Mean inverse distances in the exact ground state of masses 1, 1 and ∞ and charges −3/2, −1 and 6

In the 3D continuum (ħ = 1), three particles with masses 1, 1 and ∞ and charges −3/2, −1 and 6 have
H = p₁²/2 + p₂²/2 + 3/(2r₁₂) − 9/r₁₃ − 6/r₂₃.
E is the bottom of the spectrum, with particle 3 fixed, with no exchange symmetry imposed. Bound ⟨1/r₁₂⟩ and ⟨1/r₂₃⟩ in the ground state.

Final and intermediate bounds are rounded outwards (lower ones down, upper ones up), with their coefficients rounded in the safe direction and ⟨r₁₂⟩ up. Percentages come from the printed numbers.

1. A trial state. Any state's mean energy bounds E from above. Put r₁₂ = x + y, r₁₃ = x + z, r₂₃ = y + z, with volume r₁₂r₁₃r₂₃ dx dy dz. For the weight exp(−αx − βy − γz), let Π = αβγ. In units of 1/Π³, the overlap (the integral of 1) is 2(α + β + γ)(αβ + αγ + βγ) − 4Π, and the integral of 1/r₁₂ is 2α²β² + (α + β + γ)Π. By parts, ψ = e^(−F) has ⟨p²⟩ = ⟨∇²F⟩/2. Take ψ = exp(r₁₂/2 − 7r₁₃ − 9r₂₃/2).
ψ² has (α, β, γ) = (13, 8, 23), Π = 2392 and overlap 2·44·587 − 4·2392 = 42088. 1/r₁₂ gives 2·104² + 105248 = 126880, 1/r₁₃ gives 2·299² + 105248 = 284050 and 1/r₂₃ gives 2·184² + 105248 = 172960.
Then p₁² gives −(1/2)·126880 + 7·284050 = 1924910 and p₂² gives −(1/2)·126880 + (9/2)·172960 = 714880. The kinetic energy is (1/2)·1924910 + (1/2)·714880 = 1319895 and the net attraction is −(3/2)·126880 + 9·284050 + 6·172960 = 3403890.
Multiplying the exponents by λ gives ⟨H⟩ ≤ 31.3604λ² − 80.8755λ. At λ ≈ 1.289, E ≤ −80.8755²/(4·31.3604) ≤ −52.142. That's below the threshold −81/2, so a ground state exists.

2. Bazley's bound. Without 3/(2r₁₂) the ground state is exp(−9r₁₃ − 6r₂₃), at −81/2 − 18 = −117/2, and the next level is 27/2 higher. The bare ground state has ⟨r₁₂⟩ = 3/18 + 3/12 − (3·9² + 7·9·6 + 3·6²)/(2·15³) ≤ 0.3087, so by Cauchy–Schwarz 3/(2r₁₂) is at least (3/2)/0.3087 times its projector. That lifts this one state and leaves the next level where it is.
E ≥ −117/2 + min((3/2)/0.3087, 27/2) ≥ −53.641.

3. Varying the repulsion. The ground state is a trial state for H + s/r₁₂, so a lower bound L on that gives s⟨1/r₁₂⟩ ≥ L + 52.142.
s = −1.5: L = −117/2 = −58.5, so ⟨1/r₁₂⟩ ≤ 4.24.
s = −0.75: L = −117/2 + min((3/4)/0.3087, 27/2) ≥ −56.071, so ⟨1/r₁₂⟩ ≤ 5.24.
s = 1.3: L = −117/2 + min(2.8/0.3087, 27/2) ≥ −49.430, so ⟨1/r₁₂⟩ ≥ 2.08.
s = 2.6: L = −117/2 + min(4.1/0.3087, 27/2) ≥ −45.219, so ⟨1/r₁₂⟩ ≥ 2.66.
s = 4.6: L = −117/2 + min(6.1/0.3087, 27/2) = −45, so ⟨1/r₁₂⟩ ≥ 1.55.

4. Varying particle 2's attraction. The same works for H + s/r₂₃. For 1s exponents a and b, ⟨r₁₂⟩ = 3/(2a) + 3/(2b) − (3a² + 7ab + 3b²)/(2(a + b)³).
s = −3: the exponent becomes 9 and ⟨r₁₂⟩ ≤ 0.2431; L = −81/2 − 9²/2 + min((3/2)/0.2431, 30.375) ≥ −74.830, so ⟨1/r₂₃⟩ ≤ 7.57.
s = −2: the exponent becomes 8 and ⟨r₁₂⟩ ≤ 0.2587; L = −81/2 − 8²/2 + min((3/2)/0.2587, 24) ≥ −66.702, so ⟨1/r₂₃⟩ ≤ 7.28.
s = 2: the exponent becomes 4 and ⟨r₁₂⟩ ≤ 0.4181; L = −81/2 − 4²/2 + min((3/2)/0.4181, 6) ≥ −44.913, so ⟨1/r₂₃⟩ ≥ 3.61.
s = 3: the exponent becomes 3 and ⟨r₁₂⟩ ≤ 0.5339; L = −81/2 − 3²/2 + min((3/2)/0.5339, 3.375) ≥ −42.191, so ⟨1/r₂₃⟩ ≥ 3.31.

5. The virial theorem. The kinetic energy is T = −E ≥ 52.142, and dilating the bare bound −117/2 limits the attraction to 2√((117/2)T). The repulsion is the attraction less 2T, and that limit falls for T > 117/8, so ⟨1/r₁₂⟩ ≤ 2(√((117/2)·52.142) − 52.142)/(3/2) ≤ 4.12.

Result: 2.66 ≤ ⟨1/r₁₂⟩ ≤ 4.12 and 3.61 ≤ ⟨1/r₂₃⟩ ≤ 7.28. The trial state has 3.89 and 5.30, and the widths are 37.5% and 69.2% of those, against 2.9% for the energy. A large basis gives 3.90 and 5.23 (uncertified).

Second case. Three particles with masses 1, 1 and ∞ and charges −2, −1 and 6 have
H = p₁²/2 + p₂²/2 + 2/r₁₂ − 12/r₁₃ − 6/r₂₃.

1. A trial state. Take ψ = exp(−5r₁₃/2 − r₂₃).
ψ² has (α, β, γ) = (5, 2, 7), Π = 70 and overlap 2·14·59 − 4·70 = 1372. 1/r₁₂ gives 2·10² + 980 = 1180, 1/r₁₃ gives 2·35² + 980 = 3430 and 1/r₂₃ gives 2·14² + 980 = 1372.
Then p₁² gives (5/2)·3430 = 8575 and p₂² gives 1372. The kinetic energy is (1/2)·8575 + (1/2)·1372 = 9947/2 and the net attraction is −2·1180 + 12·3430 + 6·1372 = 47032.
Multiplying the exponents by λ gives ⟨H⟩ ≤ 3.625λ² − 34.2798λ. At λ ≈ 4.728, E ≤ −34.2798²/(4·3.625) ≤ −81.041. That's below the threshold −72, so a ground state exists.

2. Bazley's bound. Without 2/r₁₂ the ground state is exp(−12r₁₃ − 6r₂₃), at −72 − 18 = −90, and the next level is 27/2 higher. The bare ground state has ⟨r₁₂⟩ = 3/24 + 3/12 − (3·12² + 7·12·6 + 3·6²)/(2·18³) = 185/648, so by Cauchy–Schwarz 2/r₁₂ is at least 2/(185/648) times its projector.
E ≥ −90 + min(2/(185/648), 27/2) = −15354/185 ≥ −82.995.

3. Varying the repulsion. The ground state is a trial state for H + s/r₁₂, so a lower bound L on that gives s⟨1/r₁₂⟩ ≥ L + 81.041.
s = −2: L = −90, so ⟨1/r₁₂⟩ ≤ 4.48.
s = −1: L = −90 + min(1/0.2855, 27/2) ≥ −86.498, so ⟨1/r₁₂⟩ ≤ 5.46.
s = 0.9: L = −90 + min(2.9/0.2855, 27/2) ≥ −79.843, so ⟨1/r₁₂⟩ ≥ 1.33.
s = 1.8: L = −90 + min(3.8/0.2855, 27/2) ≥ −76.691, so ⟨1/r₁₂⟩ ≥ 2.41.
s = 3.7: L = −90 + min(5.7/0.2855, 27/2) = −76.5, so ⟨1/r₁₂⟩ ≥ 1.22.

4. Varying particle 2's attraction. The same works for H + s/r₂₃.
s = −4: the exponent becomes 10 and ⟨r₁₂⟩ ≤ 0.2012; L = −72 − 10²/2 + min(2/0.2012, 37.5) ≥ −112.060, so ⟨1/r₂₃⟩ ≤ 7.76.
s = −2: the exponent becomes 8 and ⟨r₁₂⟩ ≤ 0.2315; L = −72 − 8²/2 + min(2/0.2315, 24) ≥ −95.361, so ⟨1/r₂₃⟩ ≤ 7.16.
s = 2: the exponent becomes 4 and ⟨r₁₂⟩ ≤ 0.4004; L = −72 − 4²/2 + min(2/0.4004, 6) ≥ −75.005, so ⟨1/r₂₃⟩ ≥ 3.01.

5. The virial theorem. The kinetic energy is T = −E ≥ 81.041, and dilating the bare bound −90 limits the attraction to 2√(90T). The repulsion is the attraction less 2T, and that limit falls for T > 45/2, so ⟨1/r₁₂⟩ ≤ 2(√(90·81.041) − 81.041)/2 ≤ 4.37.

Result: 2.41 ≤ ⟨1/r₁₂⟩ ≤ 4.37 and 3.01 ≤ ⟨1/r₂₃⟩ ≤ 7.16. The trial state has 4.07 and 4.73, and the widths are 48.2% and 87.7% of those, against 2.4% for the energy. A large basis gives 3.90 and 4.67 (uncertified).